A Jastrow factor for the transverse-field Ising model on an open chain of eight sites

Each site has a spin ½ with Pauli matrices X, Y, Z, and a string is a product of these. Enclose the lowest eigenvalue E₀ of
  (a) H = Z₁Z₂ + Z₂Z₃ + Z₃Z₄ + Z₄Z₅ + Z₅Z₆ + Z₆Z₇ + Z₇Z₈ − 2X₁ − 2X₂ − 2X₃ − 2X₄ − 2X₅ − 2X₆ − 2X₇ − 2X₈
  (b) H = 2Z₁Z₂ + 2Z₂Z₃ + 2Z₃Z₄ + 2Z₄Z₅ + 2Z₅Z₆ + 2Z₆Z₇ + 2Z₇Z₈ − 3X₁ − 3X₂ − 3X₃ − 3X₄ − 3X₅ − 3X₆ − 3X₇ − 3X₈

Bounds are rounded outwards (lower ones down, upper ones up). Percentages come from the rounded numbers as printed.

(a) Call a bond broken if its ZZ term is positive, and let ψ be the product of a factor x for each broken bond. No off-diagonal element of H is positive, so the least value of Hψ/ψ is a lower bound (Barta). Flipping a spin multiplies ψ by x for each of its bonds that breaks, and by 1/x for each that heals. Divide the size of each ZZ coupling into shares for its first and second site. Then Hψ/ψ is a sum over sites of a field term, the coefficient of X times those factors, and a bond term, the shares of the broken bonds minus those of the others. Each site can be minimized separately. Take
bond | x | shares of its two sites
1–2 | 3/4 | 1/2, 1/2
2–3 | 4/5 | 1/2, 1/2
3–4 | 4/5 | 1/2, 1/2
4–5 | 4/5 | 1/2, 1/2
5–6 | 4/5 | 1/2, 1/2
6–7 | 4/5 | 1/2, 1/2
7–8 | 3/4 | 1/2, 1/2
Each line names a site's bonds, and gives its field term plus its bond term for every pattern, in binary order with 1 for broken (00, 01, 10, 11 for two bonds):
  sites 1 (1–2) and 8 (7–8), x = (3/4), shares (1/2): −3/2 − 1/2, −8/3 + 1/2; least −13/6
  site 2 (1–2, 2–3), x = (3/4, 4/5), shares (1/2, 1/2): −6/5 − 1, −15/8, −32/15, −10/3 + 1; least −7/3
  sites 3 (2–3, 3–4), 4 (3–4, 4–5), 5 (4–5, 5–6) and 6 (5–6, 6–7), x = (4/5, 4/5), shares (1/2, 1/2): −32/25 − 1, −2, −2, −25/8 + 1; least −57/25
  site 7 (6–7, 7–8), x = (4/5, 3/4), shares (1/2, 1/2): −6/5 − 1, −32/15, −15/8, −10/3 + 1; least −7/3
So E₀ ≥ −13/6 − 7/3 − 57/25 − 57/25 − 57/25 − 57/25 − 7/3 − 13/6 = −18.12.

For an upper bound, take these blocks side by side (unnormalized, with Z = 1 on ↑):
  3|↑↑↑⟩ + 4|↑↑↓⟩ + 5|↑↓↑⟩ + 4|↑↓↓⟩ + 4|↓↑↑⟩ + 5|↓↑↓⟩ + 4|↓↓↑⟩ + 3|↓↓↓⟩ on sites 1, 2 and 3, with ⟨X₁⟩ = ⟨X₃⟩ = 32/33, ⟨X₂⟩ = 31/33, ⟨Z₃⟩ = 0, ⟨Z₁Z₂⟩ = ⟨Z₂Z₃⟩ = −8/33
  3|↑↑⟩ + 4|↑↓⟩ + 4|↓↑⟩ + 3|↓↓⟩ on sites 4 and 5, with ⟨X₄⟩ = ⟨X₅⟩ = 24/25, ⟨Z₄⟩ = ⟨Z₅⟩ = 0, ⟨Z₄Z₅⟩ = −7/25
  3|↑↑↑⟩ + 4|↑↑↓⟩ + 5|↑↓↑⟩ + 4|↑↓↓⟩ + 4|↓↑↑⟩ + 5|↓↑↓⟩ + 4|↓↓↑⟩ + 3|↓↓↓⟩ on sites 6, 7 and 8, with ⟨X₆⟩ = ⟨X₈⟩ = 32/33, ⟨Z₆⟩ = 0, ⟨X₇⟩ = 31/33, ⟨Z₆Z₇⟩ = ⟨Z₇Z₈⟩ = −8/33
A term's mean is the product of its parts' means in the blocks. This gives ⟨H⟩ = −8/33 − 8/33 − 7/25 − 8/33 − 8/33 − 2·(32/33) − 2·(31/33) − 2·(32/33) − 2·(24/25) − 2·(24/25) − 2·(32/33) − 2·(31/33) − 2·(32/33) ≤ −16.6048.

Hence −18.12 ≤ E₀ ≤ −16.6048, a gap of 9.1% of the trial energy's depth below the spectrum's mean (at 0). Numerically (uncertified) E₀ ≈ −16.8851, so the lower bound has 82% of the slack.

(b) Take
bond | x | shares of its two sites
1–2 | 2/3 | 5/4, 3/4
2–3 | 3/4 | 5/4, 3/4
3–4 | 3/4 | 1, 1
4–5 | 3/4 | 1, 1
5–6 | 3/4 | 1, 1
6–7 | 3/4 | 3/4, 5/4
7–8 | 2/3 | 3/4, 5/4
The site terms are
  sites 1 (1–2) and 8 (7–8), x = (2/3), shares (5/4): −2 − 5/4, −9/2 + 5/4; least −13/4
  site 2 (1–2, 2–3), x = (2/3, 3/4), shares (3/4, 5/4): −3/2 − 2, −8/3 + 1/2, −27/8 − 1/2, −6 + 2; least −4
  site 3 (2–3, 3–4), x = (3/4, 3/4), shares (3/4, 1): −27/16 − 7/4, −3 + 1/4, −3 − 1/4, −16/3 + 7/4; least −43/12
  sites 4 (3–4, 4–5) and 5 (4–5, 5–6), x = (3/4, 3/4), shares (1, 1): −27/16 − 2, −3, −3, −16/3 + 2; least −59/16
  site 6 (5–6, 6–7), x = (3/4, 3/4), shares (1, 3/4): −27/16 − 7/4, −3 − 1/4, −3 + 1/4, −16/3 + 7/4; least −43/12
  site 7 (6–7, 7–8), x = (3/4, 2/3), shares (5/4, 3/4): −3/2 − 2, −27/8 − 1/2, −8/3 + 1/2, −6 + 2; least −4
So E₀ ≥ −13/4 − 4 − 43/12 − 59/16 − 59/16 − 43/12 − 4 − 13/4 = −697/24 ≥ −29.0417.

For an upper bound, take these blocks side by side:
  3|↑↑↑⟩ + 4|↑↑↓⟩ + 6|↑↓↑⟩ + 4|↑↓↓⟩ + 4|↓↑↑⟩ + 6|↓↑↓⟩ + 4|↓↓↑⟩ + 3|↓↓↓⟩ on sites 1, 2 and 3, with ⟨X₁⟩ = ⟨X₃⟩ = 72/77, ⟨X₂⟩ = 68/77, ⟨Z₃⟩ = 0, ⟨Z₁Z₂⟩ = ⟨Z₂Z₃⟩ = −27/77
  2|↑↑⟩ + 3|↑↓⟩ + 3|↓↑⟩ + 2|↓↓⟩ on sites 4 and 5, with ⟨X₄⟩ = ⟨X₅⟩ = 12/13, ⟨Z₄⟩ = ⟨Z₅⟩ = 0, ⟨Z₄Z₅⟩ = −5/13
  3|↑↑↑⟩ + 4|↑↑↓⟩ + 6|↑↓↑⟩ + 4|↑↓↓⟩ + 4|↓↑↑⟩ + 6|↓↑↓⟩ + 4|↓↓↑⟩ + 3|↓↓↓⟩ on sites 6, 7 and 8, with ⟨X₆⟩ = ⟨X₈⟩ = 72/77, ⟨Z₆⟩ = 0, ⟨X₇⟩ = 68/77, ⟨Z₆Z₇⟩ = ⟨Z₇Z₈⟩ = −27/77
This gives ⟨H⟩ = 2·(−27/77) + 2·(−27/77) + 2·(−5/13) + 2·(−27/77) + 2·(−27/77) − 3·(72/77) − 3·(68/77) − 3·(72/77) − 3·(12/13) − 3·(12/13) − 3·(72/77) − 3·(68/77) − 3·(72/77) ≤ −25.6323.

Hence −29.0417 ≤ E₀ ≤ −25.6323, a gap of 13% of the trial energy's depth below the spectrum's mean (at 0). Numerically E₀ ≈ −26.3828, so the lower bound has 78% of the slack.